Weighted cluster bounds for the spinless t–V model on the plaquette ladder at n = 3/8

Spinless fermions move on an infinite one-dimensional lattice with sites A, B, C and D in each cell. Each cell's bonds, with the far end's cell offset in brackets, are of three types:
  α (in plaquettes): A–B, C–D, with t = 1, V = 3
  β (in plaquettes): A–C, B–D, with t = 1, V = 3
  γ (between plaquettes): B–A(1), D–C(1), with t = 0.3, V = 0.9
Each site has three bonds.

  H = Σ_bonds [−t T_ij + V n_i n_j],

with T_ij = c†_i c_j + h.c. and n_i = c†_i c_i. There are n = 3/8 fermions per site, or 3/2 per cell, and e is the ground-state energy per site. How well do clusters of 2 to 14 sites bound e from below?

Bounds are rounded outwards (lower ones down, upper ones up), and levels are rounded down unless marked “about”. Unless stated otherwise, gaps and percentages come from the printed numbers.

Single bonds. Sharing each site's terms equally among its bonds writes H − μ Σ n_i, with μ = −1, as a sum of two-site operators h.
  α, 2 per cell: h = −T_12 + 3 n_1 n_2 + (1/3)(n_1 + n_2). With N = 0 to 2 fermions the lowest levels are 0, −2/3 and 11/3.
  β, 2 per cell: the same h as α.
  γ, 2 per cell: h = −0.3 T_12 + 0.9 n_1 n_2 + (1/3)(n_1 + n_2). The levels are 0, 1/30 and 47/30.
A cell has ⟨Σ n_i⟩ = 1.5, so e ≥ [2 × (−0.6667) + 2 × (−0.6667) + 2 × (0) − 1 × 1.5]/4 = −1.0417.

Upper bounds come from trial states. Uncorrelated sites, filled at random, have energy 621/1280. A Hartree–Fock state in a quadrupled cell (densities that differ by up to 0.82 on equivalent sites) gives e ≤ −0.34177. Matrix-product states of bond dimension 16, 40 and 100 give e ≤ −0.36222, −0.36244 and −0.36246. A gap is the distance from a lower bound to −0.36246, relative to the energy 621/1280 + 0.36246 ≈ 0.84762 gained over the uncorrelated sites.

Anderson's clusters. Averaging a ground state over the lattice's symmetries keeps its energy and gives equivalent terms equal means. All sites are equivalent. So if a cluster operator h has the same total coefficient, for each type of term, as one cell of H − μ Σ n_i, then 4e − 1.5μ = ⟨h⟩, which is at least the lowest level λ of h over all sectors of particle number. Each bound has its own best μ, and a cluster's means refer to a mixture of the lowest states of h with the right density. Several clusters (I, II, …) may share h, and then their λ add. In equal sharing, each of them counts once for every symmetric copy that it has per cell. The table gives the lower bound on e when each total is shared equally, and when the shares are optimized. Sites are named by position, so B1 is site B of cell 1.
row | sites | shape | bonds | largest sector | equal weights | optimized | gap | seconds
(a) | A0 B0 C0; B0 D0 A1 | path; path | 1α 1β; 1β 1γ | 3 | −0.81087 | −0.74279 | 45% | <0.1
(b) | A0 B0 D0 A1 | star | 1α 1β 1γ | 6 | −0.62358 | −0.60913 | 29% | <0.1
(c) | A0 B0 C0 D0 A1 | 4-ring, one dangling site | 2α 2β 1γ | 10 | −0.49636 | −0.41341 | 6.0% | <0.1
(d) | A0 B0 C0 D0 A1 C1 | two 4-rings | 2α 3β 2γ | 20 | −0.50774 | −0.39334 | 3.6% | <0.1
(e) | A0 B0 C0 D0 A1 B1 C1 | two 4-rings, one dangling site | 3α 3β 2γ | 35 | −0.46989 | −0.39242 | 3.5% | 0.1
(f) | A0 B0 C0 D0 A1 B1 C1 D1 | three 4-rings | 4α 4β 2γ | 70 | −0.39117 | −0.37960 | 2.0% | <0.1
(g) | A0 B0 C0 D0 A1 B1 C1 D1 A2 | three 4-rings, one dangling site | 4α 4β 3γ | 126 | −0.43319 | −0.37585 | 1.6% | 0.3
(h) | A0 B0 C0 D0 A1 B1 C1 D1 A2 C2 | four 4-rings | 4α 5β 4γ | 252 | −0.45612 | −0.37452 | 1.4% | 0.5
(i) | A0 B0 C0 D0 A1 B1 C1 D1 A2 B2 C2 D2 | five 4-rings | 6α 6β 4γ | 924 | −0.37419 | −0.36786 | 0.64% | 0.6
(j) | A0 B0 C0 D0 A1 B1 C1 D1 A2 B2 C2 D2 A3 C3 | six 4-rings | 6α 7β 6γ | 3432 | −0.42872 | −0.36749 | 0.59% | 6
With equal weights (d), (g), (h) and (j) each lose to some smaller cluster. Optimized, (i) with 12 sites beats every equal-weight row.

Number the sites as listed, from 1. Row (a) has bonds α 12, β 13 in I and β 12, γ 13 in II. Its optimized weights, at μ = 0.83, round to
  h on I = −2 T_12 − 1.54 T_13 + 6 n_1 n_2 + 4.62 n_1 n_3 − 0.24 n_1 − 0.9 n_2 − 1.41 n_3.
  h on II = −0.46 T_12 − 0.6 T_13 + 1.38 n_1 n_2 + 1.8 n_1 n_3 − 0.07 n_1 − 0.43 n_2 − 0.27 n_3.
With 0, 1, 2, … fermions the lowest levels are about 0.00, −3.242, −3.246, 8.07 on I; 0.00, −0.973, −0.980, 2.41 on II. The proved minima give e ≥ [−3.24607 − 0.98024 + 0.83 × 1.5]/4 ≥ −0.74533. A separate certificate, not shown, has less rounded coefficients, and its own minima over all particle numbers give −0.74279.

Row (c) has bonds α 12 34, β 13 24, γ 25. Its optimized weights, at μ = 0.92, round to
  h = −1.13 T_12 − 0.87 T_34 − 0.87 T_13 − 1.13 T_24 − 0.6 T_25 + 3.64 n_1 n_2 + 2.36 n_3 n_4 + 2.36 n_1 n_3 + 3.64 n_2 n_4 + 1.8 n_2 n_5 − 1.03 n_1 − 1.12 n_2 − 0.4 n_3 − 1.03 n_4 − 0.1 n_5.
The levels are about 0.00, −3.032, −3.035, −3.029, 1.37, 10.12. The proved minimum gives e ≥ [−3.03547 + 0.92 × 1.5]/4 ≥ −0.41387. A separate certificate with less rounded coefficients gives −0.41341.

Row (d) has bonds α 12 34, β 13 24 56, γ 25 46. Its optimized weights, at μ = 1, round to
  h = −2(T_12 + T_34)/2 − 0.83 T_13 − 1.06 T_24 − 0.11 T_56 − 0.6(T_25 + T_46)/2 + 6(n_1 n_2 + n_3 n_4)/2 + 2.36 n_1 n_3 + 3.16 n_2 n_4 + 0.48 n_5 n_6 + 1.8(n_2 n_5 + n_4 n_6)/2 − 1.41(n_1 + n_3)/2 − 2.26(n_2 + n_4)/2 − 0.33(n_5 + n_6)/2.
The levels are about 0.00, −2.94, −3.074, −3.073, −1.91, 2.30, 9.80. The proved minimum gives e ≥ [−3.07429 + 1 × 1.5]/4 ≥ −0.39358. A separate certificate with less rounded coefficients gives −0.39334.

Row (f) has bonds α 12 34 56 78, β 13 24 57 68, γ 25 47. In its certificate, at μ = 0.97, h is the sum over rows of the coefficient times the average of the operators.
operators | equal share | mean at equal shares (uncertified) | optimized coefficient, rounded
T_ij on β bonds, total −2:
  T_13, T_68 | 1/2 | 0.38 | −0.84
  T_24, T_57 | 1/2 | 0.11 | −1.16
n_i n_j on β bonds, total 6:
  n_1 n_3, n_6 n_8 | 1/2 | 0.04 | 2.34
  n_2 n_4, n_5 n_7 | 1/2 | 0.06 | 3.66
n_i, total −3.88:
  n_1, n_3, n_6, n_8 | 1/2 | 0.41 | −1.42
  n_2, n_4, n_5, n_7 | 1/2 | 0.34 | −2.46
The terms that leave no choice add −2(T_12 + T_34 + T_56 + T_78)/4 − 0.6(T_25 + T_47)/2 + 6(n_1 n_2 + n_3 n_4 + n_5 n_6 + n_7 n_8)/4 + 1.8(n_2 n_5 + n_4 n_7)/2.
The levels are about 0.00, −1.75, −2.931, −2.973, −2.87, −0.76, 1.51, 5.29, 9.92. The proved minimum gives e ≥ [−2.97341 + 0.97 × 1.5]/4 ≥ −0.37961. A separate certificate with less rounded coefficients gives −0.37960. Equal weights let ⟨T_13⟩ exceed ⟨T_24⟩ by 0.27, and the optimum brings both to about 0.24.

Reweighting (f) gains 0.01157, or 40% of its gap at equal weights. By the unrounded bounds of separate runs, reweighting only T_ij gives 76% of that gain, only n_i gives 41% and only n_i n_j gives 3%. Reweighting all but T_ij gives 78%, all but n_i gives 77% and all but n_i n_j gives 86%.

The gap 0.01714 of (f) splits among the terms of H by the difference of their uncertified means:
term | coefficient per site | mean in the bound | in the best trial state | part of the gap
T_ij on α bonds | −0.5 | 0.62585 | 0.45403 | 0.0859
T_ij on β bonds | −0.5 | 0.24080 | 0.41408 | −0.0866
T_ij on γ bonds | −0.15 | 0.35900 | 0.22556 | 0.0200
n_i n_j on α bonds | 1.5 | 0.00342 | 0.02237 | 0.0284
n_i n_j on β bonds | 1.5 | 0.05030 | 0.02640 | −0.0359
n_i n_j on γ bonds | 0.45 | 0.06001 | 0.07174 | 0.0053

Result: −0.36749 ≤ e ≤ −0.36246, a gap of 0.59%. The lower bound comes from row (j), by a separate certificate that is not shown. The best mean-field energy found, −0.34177, is too high by 0.02069 to 0.02572.